Freezing one spin at a time: a lower bound for an acyclic C₁₄H₁₆ dianion in the Hubbard model

The neutral parent is C₁₄H₁₆, with the SMILES [CH2]C=C(C(=C)C=C)C(=CC=C)C([CH2])=C. Its 14 carbons, numbered in that order, have one π orbital each, and the 13 bonds are 1–2–3–4–5, 6–7, 8–9–10–11, 12–13, 3–8, 4–6, 8–12 and 12–14. The Hamiltonian is H = −t Σ hᵢⱼ + U Σ nᵢ↑nᵢ↓, where hᵢⱼ = Σσ (c†ᵢσ cⱼσ + h.c.) hops along a bond. Here t = 1 and U = 2, so energies are in units of t.

We bound E₀, the lowest energy of this finite lattice model with 16 π electrons, from below using only 14×14 matrices.

Bounds are rounded outwards (lower ones down, upper ones up), unless marked “about”. Gaps and percentages come from the printed numbers.

The Hückel levels are ±2.290, ±1.791, ±1.414, ±1.299, ±0.732, ±0.574 and 0 (twice), so 16 free electrons close a shell below a gap of 0.574. Minimizing the one-body part and the interaction separately gives about −12.20. From above, the best determinant found, which breaks spin symmetry with |n↑ − n↓| up to 0.48, gives −6.943 and a matrix-product state of bond dimension 200 gives E₀ ≤ −7.946, a correlation energy of 1.003.

Every multiplet has a state with eight electrons of each spin. Write H = H↑ + H↓, where H↑ has the up spins' one-body terms and half of the interaction. The down electrons don't move in H↑ (a Falicov–Kimball model), so its minimum is found by freezing them on eight atoms, raising those by 1, and filling the lowest eight levels. H↓ has the same minimum. There are 3,003 patterns, in 2,211 symmetry classes, and all were bounded in interval arithmetic in 0.2 s. These are the lowest eight and the highest two. A bond is cut if just one of its ends holds a frozen electron.

frozen on | equivalent patterns | bonds cut | moving electrons there | energy ≥
{2, 3, 4, 6, 7, 8, 10, 12} | 1 | 7 | 3.24 | −4.4573
{2, 4, 6, 7, 8, 9, 10, 12} | 1 | 8 | 3.25 | −4.4526
{2, 3, 4, 7, 8, 9, 10, 12} | 1 | 7 | 3.23 | −4.4215
{2, 4, 7, 8, 9, 10, 11, 12} | 1 | 9 | 3.26 | −4.4173
{2, 3, 4, 5, 6, 8, 10, 12} | 1 | 7 | 3.24 | −4.4167
{1, 2, 4, 6, 7, 8, 10, 12} | 1 | 9 | 3.32 | −4.4139
{2, 4, 6, 7, 8, 10, 11, 12} | 1 | 9 | 3.33 | −4.4119
{1, 2, 3, 4, 7, 8, 10, 12} | 1 | 8 | 3.27 | −4.4059
{1, 3, 5, 9, 10, 11, 13, 14} | 1 | 8 | not unique | −3.4830
{1, 2, 3, 5, 9, 11, 13, 14} | 1 | 8 | not unique | −3.4807

With {2, 3, 4, 6, 7, 8, 10, 12} frozen, the filled levels are −1.544, −1.126, −1, −0.715, −0.330, 0 (twice) and 0.258, and the next is 1.129. Before rounding, the filled levels add up to the table's first energy, so E₀ ≥ 2×(−4.4573) = −8.9146. That closes 77% of the distance from −12.20 to the upper bound and leaves 97% of the correlation energy.

Nothing yet makes the frozen and the moving electrons share one density, as the two spins do at Sᶻ = 0 in any multiplet. Adding Σ wᵢ(nᵢ↑ − nᵢ↓) to H↑ and subtracting it from H↓ leaves H unchanged, and keeps the halves mirror images. A moving electron now pays wᵢ and a frozen one −wᵢ. The table gives mean densities per spin and atom for the pattern above, each rounded on its own, and tuned values of w, with w₁ = 0.

equivalent atoms | frozen | moving | trial state | w
1 | 0 | 0.78 | 0.57 | 0
2 | 1 | 0.34 | 0.53 | −0.08
3 | 1 | 0.54 | 0.60 | −0.03
4 | 1 | 0.37 | 0.53 | −0.08
5 | 0 | 0.81 | 0.56 | 0.02
6 | 1 | 0.51 | 0.50 | −0.06
7 | 1 | 0.41 | 0.51 | −0.03
8 | 1 | 0.37 | 0.53 | −0.08
9 | 0 | 0.74 | 0.59 | −0.02
10 | 1 | 0.32 | 0.53 | −0.09
11 | 0 | 0.79 | 0.57 | 0.01
12 | 1 | 0.36 | 0.57 | −0.1
13, 14 | 0 | 0.82 | 0.70 | 0.1

lowest patterns now | bonds cut | filled levels' sum ≥ | Σw over the pattern | energy ≥
{1, 3, 5, 6, 7, 8, 10, 13} | 10 | −4.2741 | −0.17 | −4.1041
{1, 3, 5, 6, 7, 10, 12, 13} | 10 | −4.2911 | −0.19 | −4.1011
{2, 4, 6, 7, 8, 9, 11, 13} | 9 | −4.3396 | −0.24 | −4.0996
{2, 4, 6, 7, 9, 11, 12, 13} | 9 | −4.3592 | −0.26 | −4.0992
{2, 4, 5, 6, 8, 9, 11, 13} | 9 | −4.2891 | −0.19 | −4.0991
{2, 4, 5, 6, 7, 8, 11, 13} | 8 | −4.2991 | −0.2 | −4.0991

So E₀ ≥ 2×(−4.1041) = −8.2082, and the gap shrinks by 73%, to 26% of the correlation energy. For other U and electron numbers N the same steps give:

U | N | a lowest pattern at w = 0 | bonds cut | E₀ ≥ | with tuned w | E₀ ≤ (determinant)
−4 | 16 | {1, 3, 5, 6, 9, 11, 13, 14} | 12 | −40.411 | −40.130 | −37.732
0.5 | 16 | {2, 3, 4, 6, 7, 8, 10, 12} | 7 | −14.210 | −13.961 | −13.864
4 | 16 | {2, 3, 4, 6, 7, 8, 10, 12} | 7 | −3.020 | −2.180 | 0.353
8 | 16 | {2, 3, 4, 6, 7, 8, 10, 12} | 7 | 6.802 | 7.668 | 10.757
16 | 16 | {3, 4, 5, 6, 8, 9, 10, 12} | 5 | 23.856 | 24.637 | 27.613
2 | 14 | {1, 3, 5, 6, 9, 11, 12} | 13 | −11.484 | −11.484 | −9.870
2 | 18 | {1, 2, 3, 4, 6, 8, 9, 10, 12} | 5 | −5.338 | −4.460 | −3.439